Testing second-order perturbation theory for a quartic single well

(a) A particle on the line has H = −d²/dx² + V with V = x⁴/5 + x³/10 + x² (ħ²/2m = 1). E₀ is its lowest energy. Let C be the energy through second order in P = x⁴/5 + x³/10. First order is too high and the second-order term is negative, which suggests E₀ ≥ C. Prove or refute this.
(b) As in (a), with V = x⁴/3 + x³/10 + x² and P = x⁴/3 + x³/10.
(c) As in (a), with V = x⁴ + x³/10 + x² and P = x⁴ + x³/10.

Bounds are rounded outwards (lower ones down, upper ones up), energy variances are rounded up, and in the proof C is rounded towards E₀. Gaps and percentages come from the rounded numbers as printed.

(a) Without P the state is φ = e^(−x²/2), at energy 1. Averaging over the normalized φ², x is Gaussian with mean 0 and variance 1/2, so ⟨x⟩ = 0, ⟨x²⟩ = 1/2, ⟨x³⟩ = 0, ⟨x⁴⟩ = 3/4, ⟨x⁵⟩ = 0, ⟨x⁶⟩ = 15/8, ⟨x⁷⟩ = 0 and ⟨x⁸⟩ = 105/16. Then the first order is ⟨x⁴/5 + x³/10⟩ = 3/20. The correction gφ solves −g″ + 2xg′ = −x⁴/5 − x³/10 + 3/20, and matching powers gives g = −x⁴/40 − x³/60 − 3x²/40 − x/20. The second order is
  ⟨g(P − 3/20)⟩ = ⟨−x⁸/200 − 7x⁷/1200 − x⁶/60 − 7x⁵/400 − x⁴/800 + x³/400 + 9x²/800 + 3x/400⟩ = −21/640 − 1/32 − 3/3200 + 9/1600 = −19/320
so C = 1 + 3/20 − 19/320 = 349/320 < 1.0907.

Let E₁ be the next level. The harmonic potential V₀ = 36x²/25 has levels eₙ = (6/5)(2n + 1). Since
  V − V₀ + 2/5 = x⁴/5 + x³/10 − 11x²/25 + 2/5 = (x + 5/4)²[(1/5)(x − 1)² + 8/175] + (1/560)(x + 3)² ≥ 0
min–max gives E₁ ≥ 18/5 − 2/5 = 16/5. If E₁ ≥ ρ, then (H − E₀)(H − ρ) ≥ 0, so a state of mean energy η < ρ and variance σ² gives Temple's bounds η − σ²/(ρ − η) ≤ E₀ ≤ η.

For ψ = φ = e^(−5x²/8), (H − 1)ψ = (x⁴/5 + x³/10 − 9x²/16 + 1/4)φ. Averaging over the normalized φ², x is Gaussian with mean 0 and variance 2/5, so ⟨x²⟩ = 2/5, ⟨x³⟩ = 0, ⟨x⁴⟩ = 12/25, ⟨x⁵⟩ = 0, ⟨x⁶⟩ = 24/25, ⟨x⁷⟩ = 0 and ⟨x⁸⟩ = 336/125. Then
  (ψ, (H − 1)ψ) = ⟨x⁴/5 + x³/10 − 9x²/16 + 1/4⟩ = 12/125 − 9/40 + 1/4 = 121/1000
  ‖(H − 1)ψ‖² = ⟨x⁸/25 + x⁷/25 − 43x⁶/200 − 9x⁵/80 + 533x⁴/1280 + x³/20 − 9x²/32 + 1/16⟩ = 336/3125 − 129/625 + 1599/8000 − 9/80 + 1/16 = 10199/200000
so η = 1 + 121/1000 and σ² = 10199/200000 − (121/1000)² < 0.0364. Thus E₀ ≥ 1121/1000 − 0.0364/(16/5 − 1121/1000) > 1.1034. That exceeds C, so the claim is true here.

So 1.1034 ≤ E₀ ≤ 1.1210, a gap of 1.6% of the zero-point energy. Numerically (uncertified) E₀ ≈ 1.11552. On the same scale the lower bound misses it by 1.1%, and the upper by 0.49%. C ≈ 1.09063 lies below the numerical E₀ by 2.2% of that scale.

(b) Without P the state is φ = e^(−x²/2), at energy 1. Averaging over the normalized φ², x is Gaussian with mean 0 and variance 1/2, so ⟨x⟩ = 0, ⟨x²⟩ = 1/2, ⟨x³⟩ = 0, ⟨x⁴⟩ = 3/4, ⟨x⁵⟩ = 0, ⟨x⁶⟩ = 15/8, ⟨x⁷⟩ = 0 and ⟨x⁸⟩ = 105/16. Then the first order is ⟨x⁴/3 + x³/10⟩ = 1/4. The correction gφ solves −g″ + 2xg′ = −x⁴/3 − x³/10 + 1/4, and matching powers gives g = −x⁴/24 − x³/60 − x²/8 − x/20. The second order is
  ⟨g(P − 1/4)⟩ = ⟨−x⁸/72 − 7x⁷/720 − 13x⁶/300 − 7x⁵/240 + 13x⁴/2400 + x³/240 + x²/32 + x/80⟩ = −35/384 − 13/160 + 13/3200 + 1/64 = −733/4800
so C = 1 + 1/4 − 733/4800 = 5267/4800 < 1.0973.

The harmonic potential V₀ = 16x²/9 has levels eₙ = (4/3)(2n + 1). Since
  V − V₀ + 5/8 = x⁴/3 + x³/10 − 7x²/9 + 5/8 = (1/3)(x² + 3x/20 − 5/4)² + (3/80)(x + 5/3)² + 19x²/1800 ≥ 0
min–max gives E₁ ≥ 4 − 5/8 = 27/8.

For ψ = φ = e^(−2x²/3), (H − 1)ψ = (x⁴/3 + x³/10 − 7x²/9 + 1/3)φ. Averaging over the normalized φ², x is Gaussian with mean 0 and variance 3/8, so ⟨x²⟩ = 3/8, ⟨x³⟩ = 0, ⟨x⁴⟩ = 27/64, ⟨x⁵⟩ = 0, ⟨x⁶⟩ = 405/512, ⟨x⁷⟩ = 0 and ⟨x⁸⟩ = 8505/4096. Then
  (ψ, (H − 1)ψ) = ⟨x⁴/3 + x³/10 − 7x²/9 + 1/3⟩ = 9/64 − 7/24 + 1/3 = 35/192
  ‖(H − 1)ψ‖² = ⟨x⁸/9 + x⁷/15 − 1373x⁶/2700 − 7x⁵/45 + 67x⁴/81 + x³/15 − 14x²/27 + 1/9⟩ = 945/4096 − 4119/10240 + 67/192 − 7/36 + 1/9 = 1927/20480
so η = 1 + 35/192 = 227/192 and σ² = 1927/20480 − (35/192)² < 0.0609. Thus E₀ ≥ 227/192 − 0.0609/(27/8 − 227/192) > 1.1545. That exceeds C, so the claim is true here.

So 1.1545 ≤ E₀ ≤ 1.1823, a gap of 2.4% of the zero-point energy. Numerically (uncertified) E₀ ≈ 1.17615. On the same scale the lower bound misses it by 1.8%, and the upper by 0.52%. C ≈ 1.09729 lies below the numerical E₀ by 6.7% of that scale.

(c) Without P the state is φ = e^(−x²/2), at energy 1. Averaging over the normalized φ², x is Gaussian with mean 0 and variance 1/2, so ⟨x⟩ = 0, ⟨x²⟩ = 1/2, ⟨x³⟩ = 0, ⟨x⁴⟩ = 3/4, ⟨x⁵⟩ = 0, ⟨x⁶⟩ = 15/8, ⟨x⁷⟩ = 0 and ⟨x⁸⟩ = 105/16. Then the first order is ⟨x⁴ + x³/10⟩ = 3/4. The correction gφ solves −g″ + 2xg′ = −x⁴ − x³/10 + 3/4, and matching powers gives g = −x⁴/8 − x³/60 − 3x²/8 − x/20. The second order is
  ⟨g(P − 3/4)⟩ = ⟨−x⁸/8 − 7x⁷/240 − 113x⁶/300 − 7x⁵/80 + 71x⁴/800 + x³/80 + 9x²/32 + 3x/80⟩ = −105/128 − 113/160 + 213/3200 + 9/64 = −2111/1600
so C = 1 + 3/4 − 2111/1600 = 689/1600 < 0.431.

For real W(x), integrating ‖ψ′ + Wψ‖² by parts gives H = A†A + U, with A = d/dx + W and U = V + W′ − W². As A†A ≥ 0, E₀ ≥ inf U, and a number lies under U if the difference can be written with no negative term. With W = ax, U = x⁴ + x³/10 + (1 − a²)x² + a, and inf U is largest near a = 1.30. For W = 3x/2,
  W′ = 3/2 and W² = 9x²/4
  U = x⁴ + x³/10 − 5x²/4 + 3/2
  U − 21/20 = x⁴ + x³/10 − 5x²/4 + 9/20 = (x² + x/20 − 13/20)² + (19/400)(x + 13/19)² + 1/190 ≥ 0
so E₀ ≥ 21/20 = 1.05. That exceeds C, so the claim is true here.

Upper bound. The mean energy of any trial state is at least E₀. Take ψ = φ = e^(−5x²/6), so that ψ′/φ = −5x/3. Averaging over the normalized φ², x is Gaussian with mean 0 and variance 3/10, so ⟨x²⟩ = 3/10, ⟨x³⟩ = 0 and ⟨x⁴⟩ = 27/100. Then
  kinetic = ⟨25x²/9⟩ = 5/6
  potential = ⟨x⁴ + x³/10 + x²⟩ = 27/100 + 3/10 = 57/100
and E₀ ≤ 5/6 + 57/100 = 421/300 < 1.404.

So 1.050 ≤ E₀ ≤ 1.404, a gap of 25% of the zero-point energy. Numerically (uncertified) E₀ ≈ 1.3916. On the same scale the lower bound misses it by 25%, and the upper by 0.89%. C ≈ 0.4306 lies below the numerical E₀ by 69% of that scale.